Barta's bound for the XY model on a 13-site fragment of the simple cubic lattice

For 13 spins 1/2, H = Σ (SᵢˣSⱼˣ + SᵢʸSⱼʸ) over 18 bonds: 1–2, 1–4, 2–3, 2–5, 3–6, 4–5, 4–7, 5–6, 5–10, 6–13, 7–8, 7–10, 8–11, 9–10, 9–12, 10–11, 10–13, 12–13. Bound the lowest energy E with total Sᶻ = 1/2, and the step from E to the lowest energy with Sᶻ = 3/2.

Bounds are rounded outwards (lower ones down, upper ones up) unless marked “about”, and the stars' minima are rounded down. Errors and the step's range come from the printed bounds.

Rotating the sublattice {2,4,6,8,10,12} by π about z (Marshall) makes every exchange element −1/2, so E ≥ min Hψ/ψ for any ψ > 0 on the 1716 configurations with 6 spins down. If a counts antiparallel bonds, ψ = 1 has Hψ/ψ = −0.5a. As a is at most 18 and averages 18×2×6×7/(13×12) = 126/13, −9 ≤ E ≤ −4.846.

Take ψ = tᵃ with t = 1.13. Exchanging an antiparallel bond's spins adds −½t^(the change in a) to the diagonal energy. The worst configuration at each a:
a | configurations | down spins of the worst | Hψ/ψ
18 | 1 | {2,4,6,8,10,12} | −½(2t⁻² + 6t⁻³ + 2t⁻⁴ + 5t⁻⁵ + 2t⁻⁶ + t⁻⁷) ≥ −5.526
16 | 6 | {2,4,6,8,9,10} | −½(t² + 3t⁻² + 6t⁻³ + 2t⁻⁴ + 4t⁻⁵) ≥ −5.592
15 | 12 | {1,3,5,8,10,12} | −½(6t⁻¹ + 4t⁻² + 5t⁻³) ≥ −5.954
14 | 36 | {2,4,6,7,11,12} | −½(t² + t + 1 + 4t⁻¹ + 2t⁻² + 5t⁻³) ≥ −5.990
13 | 80 | {2,5,6,7,11,12} | −½(3t + 2 + 4t⁻¹ + 3t⁻² + t⁻³) ≥ −5.987
12 | 147 | {1,5,6,8,9,10} | −½(t² + 3t + 3 + 4t⁻¹ + t⁻²) ≥ −5.995
11 | 271 | {2,5,6,7,8,12} | −½(t³ + 2t² + 2t + 3 + 3t⁻¹) ≥ −5.956
10 | 350 | {3,4,5,9,10,11} | −½(t⁴ + 3t² + 3t + 1 + 2t⁻¹) ≥ −5.811
9 | 348 | {2,3,5,7,9,10} | −½(t⁴ + 2t³ + t² + 4t + 1) ≥ −5.657
8 | 257 | {1,2,5,9,10,11} | −½(2t⁴ + 2t³ + 2t² + 2t) ≥ −5.481
7 | 138 | {4,5,6,7,10,13} | −½(t⁵ + 6t³) ≥ −5.250
6 | 49 | {1,4,7,8,9,12} | −½(t⁵ + t⁴ + 3t³ + t²) ≥ −4.540
5 | 18 | {1,2,3,4,7,8} | −½(t⁶ + 3t³ + t²) ≥ −3.844
4 | 2 | {7…12} | −½(t⁵ + t⁴ + t² + t) ≥ −2.940
3 | 1 | {1…6} | −½(t⁷ + 2t⁴) ≥ −2.807
So E ≥ −5.995. Raising t worsens the row a = 12, and lowering it a = 14. Numerically, those values of a hold 16% and 8.2% of the true state's weight.

For comparison, a star of d bonds with Sᶻ = m has its lowest level at −Δ/4 − ½√((d+1)²/4 + (Δ² − 1)m²) if |m| ≤ (d − 1)/2, where Δ = 0 is the zz coupling. Its polarized states, at Δd/4, lie higher. H is the sum of the stars of 2, 3 and 5 bonds around {2,4,6,8,10,12}, with the minima −½√(1.5² − 1×0.5²), −4/4 and −6/4, so E ≥ −2×0.708 − 3×1 − 1.5 = −5.916.

The eigenvector certifies −5.31588 ≤ E ≤ −5.31587. Barta's and Rayleigh's bounds, each optimized, with parameters counted after symmetry and errors relative to that upper end:
  tᵃ (1 parameter): −5.995 (13%) and −5.183 (2.5%)
  a factor per bond and site (17 parameters): −5.792 (9.0%) and −5.244 (1.4%)
  + pairs at distance 2 (32 parameters, 0.3 s): −5.525 (3.9%) and −5.304 (0.22%)
  + all pairs (42 parameters, 0.5 s): −5.432 (2.2%) and −5.3125 (0.063%)
Rayleigh's best t is about 1.176, and at its unrounded value Barta's bound is about −6.2.

With 5 spins down, such functions give [−5.149, −5.0331]. So by them alone the step lies between −5.149 + 5.3125 = 0.1635 and −5.0331 + 5.432 = 0.3989. That sector's eigenvector certifies [−5.03580, −5.03579], and the two eigenvectors narrow the difference to [0.28007, 0.28009].